One qubit and two modes with transverse and rotating-wave coupling

With Pauli matrices X, Y, Z and untruncated oscillators a and b, in units of a's quantum,
H = 0.5Z + a†a + 0.5b†b + 0.5X(a + a†) + [(X − iY)b† + h.c.].
Bound the ground energy E from below, by sums of squares and by constraints on the ground state's moments.

Bounds are rounded outwards (lower ones down, upper ones up). Gaps and percentages come from the printed numbers, unless stated otherwise.

H is real and commutes with Z(−1)^(a†a + b†b). A Ritz state with up to 16 quanta gives E ≤ −2.43682, which is S ≈ 1.94 below the uncoupled level at −0.500. Dropping the squares A†A with A = 0.5X + a and 0.5A†A with A = 2X − 2iY + b leaves −4.25 − 3.5Z, so E ≥ −7.7500, a gap of 2.7 S.

Any other squares A†A may be dropped too, if what remains acts on the qubit alone. Letting A combine a, a†, b, b† and qubit operators of the same symmetry gives −4.4468, closing 62% of that gap. Further terms in A, the best pair first:
Zb and Zb†: −2.5014, 99% closed (in their place, the pair with Za would reach about −4.2333).

Pruned and rounded, such a certificate is H = R + Σ Qᵢⱼvᵢ†vⱼ, with Q positive semidefinite and given by its lower triangle:
v = (X, iY, a, b, b†, Zb, Zb†),
Q = [1.36; −0.14, 1.1; 0.5, 0, 1; 0.27, −0.27, 0, 0.13; 0.23, 0.23, 0, 0, 0.12; −0.27, 0.27, 0, −0.11, 0, 0.13; 0.23, 0.23, 0, 0, 0.11, 0, 0.12].
Expanding reproduces H's terms with oscillators, here up to adjoints:
Xa: 0.5
Xb: 0.27 + 0.23 + 0.27 + 0.23 = 1
iYb: 0.27 + 0.23 + 0.27 + 0.23 = 1
a†a: 1
b†b: 0.13 + 0.12 + 0.13 + 0.12 = 0.5
Zb†b: −2·0.11 + 2·0.11 = 0
What remains is R = −2.7, so E ≥ −2.7. This short version closes 95% of the first gap.

Allowing every A that is linear in the oscillators is the same as minimizing ⟨H⟩ over moments of degree 2 with all ⟨A†A⟩ ≥ 0, and gives −2.5014. An eigenstate also has ⟨[H, O]⟩ = 0, which that optimum violates. Of the most violated cases, these four gain most, with shares from unrounded bounds:
[H, Xb] = −1 − Z − 0.5Xb + iYb + 2(Zb² − Zb†b) has the mean 0.85. Imposed alone, it closes 56% of what is left.
[H, Xa] = −0.5 − Xa + iYa + 2(Zab − Zb†a) has the mean 0.17. Imposed alone, it closes 10% of what is left.
[H, iYb] = −1 − Z + Xb − 0.5iYb − Zab − Za†b − 2(Zb² + Zb†b) has the mean −0.82. Imposed alone, it closes 7.6% of what is left.
[H, iYa] = −0.5Z + Xa − iYa − Za² − Za†a − 2(Zab + Zb†a) has the mean −0.23. Imposed alone, it closes 4.1% of what is left.
A ground state has ⟨O†[H, O]⟩ ≥ 0 as well, since O cannot lower its energy. The cases that limit the fourth moments are
O = a²: ⟨Xa†²a + 2a†²a²⟩ ≤ 0.
O = ab: ⟨Xa†b†a − iYa†b†a + 0.5Xa†b†b + 1.5a†b†ab⟩ ≤ 0.
O = b²: ⟨2Xb†²b − 2iYb†²b + b†²b²⟩ ≤ 0.

In the table O runs over the products whose commutator fits the degree, and ⟨Oᵢ†[H, Oⱼ]⟩ is a positive matrix.
constraints | moments | lower bound | gap/S | time
degree 2: squares | 17 | −2.5014 | 0.033 | 8 ms
and [H, O] | 17 | −2.4515 | 0.0076 | 9 ms
and O†[H, O] | 17 | −2.4514 | 0.0075 | 10 ms
degree 4: squares alone | 75 | −2.5013 | 0.033 | 30 ms
and O†[H, O] for O = a², ab, b² | 75 | −2.4504 | 0.0070 | 20 ms
and [H, O] | 75 | −2.4417 | 0.0025 | 40 ms
and O†[H, O] | 75 | −2.4388 | 0.0010 | 90 ms
Squares of degree 4 alone gain nothing beyond numerical accuracy, as their quartic terms cannot cancel. The solver's residuals are bounded with the ground state's ‖aᵏψ‖ ≤ 0.5ᵏ and ‖bᵏψ‖ ≤ 4ᵏ, which follow from taking those powers for O. Maximizing ⟨H⟩ under the last row's constraints gives E ≤ −2.415 with no trial state.

With ⟨H⟩ held below the Ritz bound, the sixth row encloses these moments of the equal mixture of ground states:
moment | first row's optimum (uncertified) | proved
⟨Z⟩ | −0.058 | [−0.065, −0.059]
⟨Xa⟩ | −0.487 | [−0.45, −0.39]
⟨Xb⟩ | −1.864 | [−1.74, −1.54]
⟨iYb⟩ | −0.137 | [−0.47, −0.26]
⟨a²⟩ | 0.243 | [0.19, 0.23]
⟨a†a⟩ | 0.239 | [0.19, 0.22]
⟨b†b⟩ | 3.550 | [3.47, 3.88]